A ground-state bootstrap for a spin-½ chain with XXZ and YY terms

Each site n ∈ ℤ has a spin ½, with Pauli matrices Xₙ, Yₙ, Zₙ, and

H = Σₙ [−XₙXₙ₊₁Zₙ₊₂ + 1.5 YₙYₙ₊₁].

Without a trial state, bound ⟨YₙYₙ₊₁⟩ and the energy per site, e, in every translation-invariant ground state.

Bounds are rounded outwards (lower ones down, upper ones up). Widths and percentages come from the printed bounds.

A ground state is stationary and no local operator A can lower its energy, so ⟨[H, A]⟩ = 0 and ⟨A†[H, A]⟩ ≥ 0. Here

[H, Xₙ] = 2i(−1.5Yₙ₋₁Zₙ − 1.5ZₙYₙ₊₁ − Xₙ₋₂Xₙ₋₁Yₙ),
[H, Yₙ] = 2i(Xₙ₋₂Xₙ₋₁Xₙ − Xₙ₋₁ZₙZₙ₊₁ − ZₙXₙ₊₁Zₙ₊₂),
[H, Zₙ] = 2i(1.5Yₙ₋₁Xₙ + 1.5XₙYₙ₊₁ + Xₙ₋₁YₙZₙ₊₁ + YₙXₙ₊₁Zₙ₊₂).

A semidefinite program over locally translation-invariant density matrices on three spins gives only ⟨YₙYₙ₊₁⟩ ≤ 1. Each line adds one equation, or the real part of one inequality, rescaled and with its strings translated to the origin. It was picked for its gain and brevity, from up to 12 violated ones tried at that step. Its value at the previous optimum and the program's new bound follow. Any last steps that gained almost nothing are left out.
- A = X₁ + iZ₁Y₂: ⟨6Y₁Y₂ + 3Y₁Y₃ − 2X₁X₂Z₃⟩ ≤ −3 (was 9.00), and now ⟨YₙYₙ₊₁⟩ ≤ 0.167.
- A = X₁Z₂ − 2Z₁X₂: ⟨15Y₁Y₂ − 12Y₁Y₃ − 7X₁X₂Z₃ − 4Z₁Z₂Z₃⟩ ≤ 0 (was 4.17), and now ⟨YₙYₙ₊₁⟩ ≤ 0.070.

Starting afresh from e ≤ 2.501:
- A = 2Z₁ − iX₁Y₂: ⟨15Y₁Y₂ + 6Y₁Y₃ − 12X₁X₂Z₃ − 4X₁Z₂X₃ + 4Z₁Z₂Z₃⟩ ≤ −6 (was 41.00), and now e ≤ 0.001.
- A = X₁Z₂ − 3Z₁X₂: ⟨5Y₁Y₂ − 3Y₁Y₃ − 2X₁X₂Z₃ − Z₁Z₂Z₃⟩ ≤ 0 (was 3.00), and now e ≤ −0.140.
- A = X₁ + iZ₁Y₂: ⟨6Y₁Y₂ + 3Y₁Y₃ − 2X₁X₂Z₃⟩ ≤ −3 (was 1.88), and now e ≤ −0.299.
No short condition was found that clearly improves ⟨YₙYₙ₊₁⟩ ≥ −1.

The state may be averaged over complex conjugation and over the Pauli strings that commute with H, which settles many equations. With the remaining ones that fit the window (for single strings A within it), and the inequalities of all A on k adjacent spins, the bounds are as follows. Widths are those of e, relative to the estimate |e| ≈ 1.65444 from the trial state below.

spins | k | equations | ⟨YₙYₙ₊₁⟩ | e | width / |e| | time
3 | 2 | 0 | −1 to 0.070 | −2.501 to −0.499 | 121% | 0.08 s
4 | 2 | 0 | −1 to −0.035 | −1.764 to −0.499 | 76% | 0.09 s
5 | 3 | 2 | −0.988 to −0.382 | −1.764 to −0.945 | 50% | 0.2 s
6 | 4 | 17 | −0.938 to −0.515 | −1.764 to −1.154 | 37% | 2 s
7 | 4 | 56 | −0.934 to −0.577 | −1.686 to −1.221 | 28% | 20 s

A matrix-product state of bond dimension 32 has ⟨YₙYₙ₊₁⟩ = −0.9114 and proves e ≤ −1.65444. On seven spins:

conditions | ⟨YₙYₙ₊₁⟩
equations only | −0.951 to 0.951
equations, k = 1 | −0.951 to 0.162
equations, k = 2 | −0.951 to −0.176
equations, k = 3 | −0.951 to −0.410
equations, k = 4 | −0.934 to −0.577
e ≤ −1.65444 only | −0.959 to −0.800
equations, k = 4, e ≤ −1.65444 | −0.920 to −0.856

The interval from commutators, of width 0.357, is 2.2 times wider than the one from the trial energy, of width 0.159. On seven spins positivity alone gives e ≥ −1.686, and commutators add nothing to these digits. Without a trial state, the best bounds are −0.934 ≤ ⟨YₙYₙ₊₁⟩ ≤ −0.577 and −1.686 ≤ e ≤ −1.221. They come from the first table's row for seven spins. The programs' certificates are not printed.